A sum of squares for ten Majorana fermions with six couplings

The γᵢ are Hermitian, with γᵢγⱼ + γⱼγᵢ = 2δᵢⱼ, and act on 32 states, of both fermion parities. A string is a Hermitian product such as iγ₁γ₂, and squares to 1. Enclose the lowest eigenvalue E₀ of
  (a) H = −2iγ₂γ₉ − 2iγ₆γ₉ − 2γ₁γ₂γ₄γ₁₀ + γ₁γ₂γ₇γ₉ − 2γ₂γ₃γ₄γ₈ − γ₄γ₅γ₆γ₉
  (b) H = iγ₂γ₉ − iγ₆γ₉ + γ₁γ₂γ₄γ₁₀ − γ₁γ₂γ₇γ₉ + γ₂γ₃γ₄γ₈ − γ₄γ₅γ₆γ₉

Bounds are rounded outwards (lower ones down, upper ones up). Unless stated otherwise, percentages come from the rounded numbers as printed.

(a) Giving each term its own lowest eigenvalue, E₀ ≥ −10. The aim is to write the energy as a constant plus squares A†A, whose means cannot be negative. Take
  A₁ = 9 − 2iγ₂γ₉ − 8iγ₆γ₉ + 2γ₁γ₂γ₇γ₉ − γ₄γ₇γ₉γ₁₀
    A₁² = 154 − 36iγ₂γ₉ − 144iγ₆γ₉ + 36γ₁γ₂γ₇γ₉ − 18γ₄γ₇γ₉γ₁₀ − 8iγ₁γ₇ + 4γ₁γ₂γ₄γ₁₀
  A₂ = 1 + 9γ₁γ₂γ₇γ₉ − 3iγ₁γ₇ + 4γ₄γ₇γ₉γ₁₀ − 2γ₁γ₂γ₄γ₅γ₆γ₇ + 4γ₁γ₃γ₄γ₇γ₈γ₉
    A₂†A₂ = 127 + 18γ₁γ₂γ₇γ₉ − 6iγ₁γ₇ + 8γ₄γ₇γ₉γ₁₀ − 54iγ₂γ₉ − 72γ₁γ₂γ₄γ₁₀ − 36γ₄γ₅γ₆γ₉ − 72γ₂γ₃γ₄γ₈ + 32γ₁γ₃γ₈γ₁₀
  A₃ = 5 + 2iγ₁γ₇ − 5γ₁γ₃γ₈γ₁₀
    A₃² = 54 + 20iγ₁γ₇ − 50γ₁γ₃γ₈γ₁₀
Let W = A₁² + 2A₂†A₂ + A₃², and compare it with the energy term by term:
operator | coefficient in W | in 72H
iγ₂γ₉ | −36 + 2·(−54) = −144 | −144
iγ₆γ₉ | −144 | −144
γ₁γ₂γ₄γ₁₀ | 4 + 2·(−72) = −140 | −144
γ₁γ₂γ₇γ₉ | 36 + 2·18 = 72 | 72
γ₂γ₃γ₄γ₈ | 2·(−72) = −144 | −144
γ₄γ₅γ₆γ₉ | 2·(−36) = −72 | −72
γ₄γ₇γ₉γ₁₀ | −18 + 2·8 = −2 | 0
iγ₁γ₇ | −8 + 2·(−6) + 20 = 0 | 0
γ₁γ₃γ₈γ₁₀ | 2·32 − 50 = 14 | 0
1 | 154 + 2·127 + 54 = 462 | 0
So 72H = W − 462 − 4γ₁γ₂γ₄γ₁₀ + 2γ₄γ₇γ₉γ₁₀ − 14γ₁γ₃γ₈γ₁₀. As ⟨W⟩ ≥ 0 and no string's mean exceeds 1 in size, E₀ ≥ (−462 − 4 − 2 − 14)/72 = −241/36 ≥ −6.6945.

For an upper bound, start from the uniform mixture with γ₂γ₃γ₄γ₈ = iγ₆γ₉ = γ₁γ₂γ₄γ₁₀ = 1. With c = cos θ and s = sin θ, U = exp(iθG/2) has U†PU = cP + i·sPG if P anticommutes with G. Apply U in turn for
  G = iγ₂γ₆, c₁ = 24/25, s₁ = −7/25
  G = iγ₂γ₃γ₅γ₆γ₈γ₉, c₂ = 24/25, s₂ = −7/25
  G = γ₁γ₂γ₆γ₇, c₃ = 40/41, s₃ = −9/41
Only products of the fixed strings have nonzero means in the starting state, so ⟨iγ₂γ₉⟩ = −s₁c₃ = 56/205, ⟨iγ₆γ₉⟩ = c₁c₃ = 192/205, ⟨γ₁γ₂γ₄γ₁₀⟩ = c₁c₂ = 576/625, ⟨γ₁γ₂γ₇γ₉⟩ = c₁s₃ = −216/1025, ⟨γ₂γ₃γ₄γ₈⟩ = c₁c₂c₃ = 4608/5125, ⟨γ₄γ₅γ₆γ₉⟩ = −c₁s₂c₃ = 1344/5125. This gives ⟨H⟩ = −2·(56/205) − 2·(192/205) − 2·(576/625) − 216/1025 − 2·(4608/5125) − 1344/5125 ≤ −6.5339.

Hence −6.6945 ≤ E₀ ≤ −6.5339, a gap of 2.5% of the trial energy's depth below the spectrum's mean (at 0). Numerically (uncertified) E₀ ≈ −6.5926, so the lower bound has 63% of the slack. Of the unrounded lower bound's slack in the ground state, in shares rounded to add up, the squares in turn hold 18%, 4%, 28%, and the leftover terms 50%.

(b) Term by term, E₀ ≥ −6. Take
  A₁ = 1 + 5iγ₂γ₉ − iγ₁γ₇ + 2iγ₂γ₄γ₅γ₆ + 2iγ₃γ₄γ₈γ₉ + 2iγ₁γ₄γ₉γ₁₀
    A₁†A₁ = 39 + 10iγ₂γ₉ − 2iγ₁γ₇ − 10γ₁γ₂γ₇γ₉ − 20γ₄γ₅γ₆γ₉ + 20γ₂γ₃γ₄γ₈ + 20γ₁γ₂γ₄γ₁₀ + 4γ₄γ₇γ₉γ₁₀ + 8γ₁γ₃γ₈γ₁₀
  A₂ = 6 + 3iγ₂γ₉ − 5iγ₆γ₉ − γ₁γ₂γ₇γ₉ − γ₄γ₇γ₉γ₁₀
    A₂² = 72 + 36iγ₂γ₉ − 60iγ₆γ₉ − 12γ₁γ₂γ₇γ₉ − 12γ₄γ₇γ₉γ₁₀ − 6iγ₁γ₇ − 2γ₁γ₂γ₄γ₁₀
  A₃ = 6 − 3γ₁γ₂γ₇γ₉ + 2iγ₁γ₇ − 4γ₁γ₃γ₈γ₁₀
    A₃² = 65 − 36γ₁γ₂γ₇γ₉ + 24iγ₁γ₇ − 48γ₁γ₃γ₈γ₁₀ − 12iγ₂γ₉
Let W = 6A₁†A₁ + 2A₂² + A₃²:
operator | in W | in 120H
iγ₂γ₉ | 6·10 + 2·36 − 12 = 120 | 120
iγ₆γ₉ | 2·(−60) = −120 | −120
γ₁γ₂γ₄γ₁₀ | 6·20 + 2·(−2) = 116 | 120
γ₁γ₂γ₇γ₉ | 6·(−10) + 2·(−12) − 36 = −120 | −120
γ₂γ₃γ₄γ₈ | 6·20 = 120 | 120
γ₄γ₅γ₆γ₉ | 6·(−20) = −120 | −120
iγ₁γ₇ | 6·(−2) + 2·(−6) + 24 = 0 | 0
γ₄γ₇γ₉γ₁₀ | 6·4 + 2·(−12) = 0 | 0
γ₁γ₃γ₈γ₁₀ | 6·8 − 48 = 0 | 0
1 | 6·39 + 2·72 + 65 = 443 | 0
So 120H = W − 443 + 4γ₁γ₂γ₄γ₁₀. Thus E₀ ≥ (−443 − 4)/120 = −3.725.

For an upper bound, start from the uniform mixture with γ₂γ₃γ₄γ₈ = γ₁γ₂γ₄γ₁₀ = −1, iγ₆γ₉ = 1. Apply U in turn for
  G = γ₁γ₂γ₆γ₇, c₁ = 15/17, s₁ = 8/17
  G = iγ₁γ₂γ₅γ₆γ₉γ₁₀, c₂ = 12/13, s₂ = −5/13
  G = γ₁γ₄γ₉γ₁₀, c₃ = 12/13, s₃ = 5/13
Then ⟨iγ₂γ₉⟩ = −c₂s₃ = −60/169, ⟨iγ₆γ₉⟩ = c₁c₃ = 180/221, ⟨γ₁γ₂γ₄γ₁₀⟩ = −c₂c₃ = −144/169, ⟨γ₁γ₂γ₇γ₉⟩ = s₁c₂ = 96/221, ⟨γ₂γ₃γ₄γ₈⟩ = −c₁c₂c₃ = −2160/2873, ⟨γ₄γ₅γ₆γ₉⟩ = −s₂ = 5/13. This gives ⟨H⟩ = −60/169 − 180/221 − 144/169 − 96/221 − 2160/2873 − 5/13 ≤ −3.5924.

Hence −3.725 ≤ E₀ ≤ −3.5924, a gap of 3.7% of the trial energy's depth below the spectrum's mean (at 0). Numerically E₀ ≈ −3.6566, so the lower bound has 52% of the slack. The squares hold 27%, 34%, 29%, and the leftover terms 10%.